First stop band of a dielectric stack of two layers

An infinite stack of period 1 has thicknesses d = 0.3 and 0.7 and permittivities ε = 1 and 2. Let ν be the period over the vacuum wavelength, and λ = (2πν)². At normal incidence −(p u′)′ = λ w u, with p = 1 and w = ε. Bound the edges ν₁ and ν₂ of the first gap.

Bounds are rounded outwards (lower ones down, upper ones up). Percentages come from the printed numbers, and those after “at least” are rounded down.

The edges are the two lowest antiperiodic eigenvalues λⱼ = 1/xⱼ, and by Hadamard's theorem the period's transfer matrix has (2 + tr T)/4 = Π(1 − λxⱼ). A layer with r = d/p, m = wd and φ² = λrm multiplies (u, pu′) by [[cos φ, r sin φ/φ], [−λm sin φ/φ, cos φ]]. The running product T is a power series with exact rational coefficients, shown here cut short and rounded:

through layer | r | m | T₁₁ | T₁₂ | T₂₁ | T₂₂
1 | 0.3 | 0.3 | 1 − 0.045λ + 0.0003375λ² | 0.3 − 0.0045λ | −0.3λ + 0.0045λ² | 1 − 0.045λ + 0.0003375λ²
2 | 0.7 | 1.4 | 1 − 0.745λ + 0.099854λ² | 1 − 0.29733λ | −1.7λ + 0.44317λ² | 1 − 0.955λ + 0.13730λ²

The full, unrounded product has
(2 + tr T)/4 ≈ 1 − 0.425 λ + 0.05928958 λ² − 0.003294206 λ³ + 9.793138×10⁻⁵ λ⁴ − 1.810864×10⁻⁶ λ⁵ + …

The xⱼ are the Green's operator's eigenvalues, all positive, and Newton's identities give its traces sₙ = Σ xⱼⁿ:
s₁ = Σr Σm/4 = 1×1.7/4 = 0.425
s₂ ≈ 0.425 s₁ − 0.05928958 × 2 ≈ 0.06204584
s₃ ≈ 0.425 s₂ − 0.05928958 s₁ + 0.003294206 × 3 ≈ 0.01105403
s₄ ≈ 0.425 s₃ − 0.05928958 s₂ + 0.003294206 s₁ − 9.793138×10⁻⁵ × 4 ≈ 0.002027603
s₅ ≈ 0.425 s₄ − 0.05928958 s₃ + 0.003294206 s₂ − 9.793138×10⁻⁵ s₁ + 1.810864×10⁻⁶ × 5 ≈ 0.0003781677

Since x₁ ≤ s₁, ν₁ ≥ 0.244 (Lyapunov, Krein). The ratio sₙ/sₙ₋₁ bounds x₁ from below, being a weighted mean of the xⱼ. Likewise the roots of (s₃ − xs₂)(s₅ − xs₄) = (s₄ − xs₃)² are Ritz values, and bound x₁ and x₂ from below. From these s₂ to s₅, x² − 0.290789x + 0.0191276 ≈ 0, so x₁ ≥ 0.19024 and x₂ ≥ 0.100. Each leaves less of s₅ for the other: x₁⁵ + x₂⁵ ≤ s₅, with x₂ ≤ x₁, gives x₁ ≤ 0.20569 and x₂ ≤ 0.167. The exact traces confirm all four. Without rounding, in terms of ν = 1/(2π√x), and ending at other traces, against a true gap of about 0.05679 (uncertified, from the roots of 2 + tr T):

last trace | ν₁ | ν₂ | share of the gap proved
1 | ≥ 0.244 | ≥ 0.345 | none
2 | [0.318, 0.417] | ≥ 0.379 | none
3 | [0.337, 0.378] | ≥ 0.379 | 1.76%
4 | [0.345, 0.371] | [0.383, 1.047] | 21.1%
5 | [0.350, 0.365] | [0.389, 0.502] | 42.3%
6 | [0.3560, 0.3589] | [0.405, 0.425] | 81.2%
7 | [0.35714, 0.35744] | [0.4125, 0.4153] | 97.0%
8 | [0.357258, 0.357288] | [0.41386, 0.41422] | 99.6%
9 | [0.3572698, 0.3572726] | [0.414037, 0.414083] | 99.95%

Nine traces take 18 ms and forbid 0.3572726 < ν < 0.414037, a band 15% as wide as its central frequency. By their upper bounds, the two edges supply at least 46% and 34% of s₁, and 70% and 29% of s₃. The travel time is Σ√(rm) ≈ 0.300 + 0.990, so Bragg's condition gives ν ≈ 0.388, inside the gap.